Zero-point energy of ¹⁴N¹⁹F⁺ from local energies

The ²Π state of ¹⁴N¹⁹F⁺, not rotating and with electron spin ignored, is modelled in cm⁻¹ on the whole line by

H = −10.12 d²/dx² + V, V = 62600y² − 7000y³ + 6000y⁴, y = 1 − e⁻ˣ < 1.

Here x = 2.2(r − 1.182) for a bond length r in Å, and the reduced mass 8.0613 u gives the kinetic coefficient K = 10.12. V was fitted to B3LYP/def2-TZVPP energies from 1.01 to 1.50 Å (rms error 9 cm⁻¹ about its unrounded minimum) and made to keep a single well outside that range; the rounded numbers define H.

Enclose the lowest eigenvalue E₀, and test the spectroscopic formulas for ¹⁴N¹⁹F⁺ against it. All claims are about this model, not about experiment.

Bounds, including any figure marked "at least", are rounded outwards (lower ones down, upper ones up). Slacks and percentages come from the printed numbers.

Expanding, V = 62600(x² − 1.112x³ + 0.8469x⁴ + …). Perturbation theory then gives levels Y₀₀ + ωₑ(v + ½) − ωₑxₑ(v + ½)², with ωₑ = 2√(10.12·62600) = 1591.86934, ωₑxₑ = 10.59975 and Dunham's constant Y₀₀ = 0.47751.

A Morse curve D(y − η)² has levels (2v + 1)√(KD)(1 − η) − K(v + ½)². With D = 60589 and η = 0.00015, V minus that curve is about −0.001363 + 18.18y + 2011y² − 7000y³ + 6000y⁴, which is at least −0.05 (lowest at y = −0.004). So

E₀ ≥ √(10.12·60589)·0.99985 − 10.12/4 − 0.05 ≥ 780.3.

For A = d/dx + W(y), H = K A†A + U with U = V − KW² + K(1 − y)dW/dy, so E₀ ≥ min U. A linear W repeats the Morse comparison. A term wy² in W would cancel the −7000y³ at w ≈ −4.39, and keeps U bounded below for |w| < √(6000/10.12) = 24.3. Take

W = −0.5557 + 78.72y − 4.38y²,
U ≈ 793.521 + 0.09521y − 72.62y² − 21.38y³ + 5806y⁴.

U has minima 793.297 at y = −0.078 and 793.291 at y = 0.080, so E₀ ≥ 793.29. That removes 97% of the Morse bound's slack. It is still 0.47 under the best upper bound below, 793.757020. In an uncertified grid solution the discarded K⟨A†A⟩ accounts for 0.00076 cm⁻¹, and the rest is the mean of U above the bound.

From above, take φ = exp(−78.22x − 78.8e⁻ˣ). Integrating by parts, 157.6⟨yⁿ⁺¹⟩ = (1.16 − n)⟨yⁿ⟩ + n⟨yⁿ⁻¹⟩, so ⟨y⟩ = 0.007360, ⟨y²⟩ = 0.006352650, ⟨y³⟩ = 5.955×10⁻⁵ and ⟨y⁴⟩ = 0.0001202. The kinetic energy is 10.12·78.22/2, and

E₀ ≤ ⟨H⟩ ≈ 395.7932 + 397.6759 − 0.4168 + 0.7214, at most 793.774.

The local energy Hφ/φ ≈ 794.05 + 127.6y − 239.5y² − 7000y³ + 6000y⁴ has variance σ² = 83.604. Also V ≥ 60600(y − 0.0004)² − 1, which puts E₁ above 2324. Temple's inequality, E₀ ≥ ⟨H⟩ − σ²/(E₁ − ⟨H⟩), then lowers ⟨H⟩ by 83.604/(2324 − 793.774) ≈ 0.0546, to E₀ ≥ 793.719.

Now multiply φ by a polynomial F(y). Any positive ψ gives Barta's bound E₀ ≥ min Hψ/ψ, which is the factorization with W = −ψ′/ψ; a linear program chooses F for it. Temple's bound uses the F of lowest energy (Ritz's). Each slack is the distance below 793.757020, relative to the anharmonic shift |E₀ − ωₑ/2| = 2.18.

degree ≤ | Barta | slack | Temple | slack | Ritz (upper) | time
0 | −452.4 | 57200% | 793.719 | 1.7% | 793.774 | 200 ms
2 | −317.9 | 51000% | 793.720 | 1.7% | 793.774 | 300 ms
4 | none better | – | 793.757015 | 0.00023% | 793.757020 | 500 ms
6 | none better | – | 793.757019 | 4.6×10⁻⁵% | 793.757020 | 800 ms
8 | none better | – | 793.757019 | 4.6×10⁻⁵% | 793.757020 | 1.4 s

As x → ∞ (y → 1) the local energy tends to V(1) − Kp² = 61600 − 10.12·78.22² = −317.888208 for every F that is positive at y = 1, because φ decays faster than the true state. No Barta bound of this form can pass that value.

No Barta bound in the table passes Temple's for φ alone. For ¹⁴N¹⁹F⁺ the best enclosure is 793.757019 ≤ E₀ ≤ 793.757020 cm⁻¹. Hence ωₑ/2 = 795.93 is too high by at least 2.1, ωₑ/2 − ωₑxₑ/4 = 793.285 is too low by at least 0.47 and ωₑ/2 − ωₑxₑ/4 + Y₀₀ = 793.76224 is too high by at least 0.0052.

Gaps and ratios use the printed bounds unless stated. Intermediate decimals and uncertified values are each rounded from full precision. The final lower bound is the table's at degree 6, and the worked certificates are lower rungs.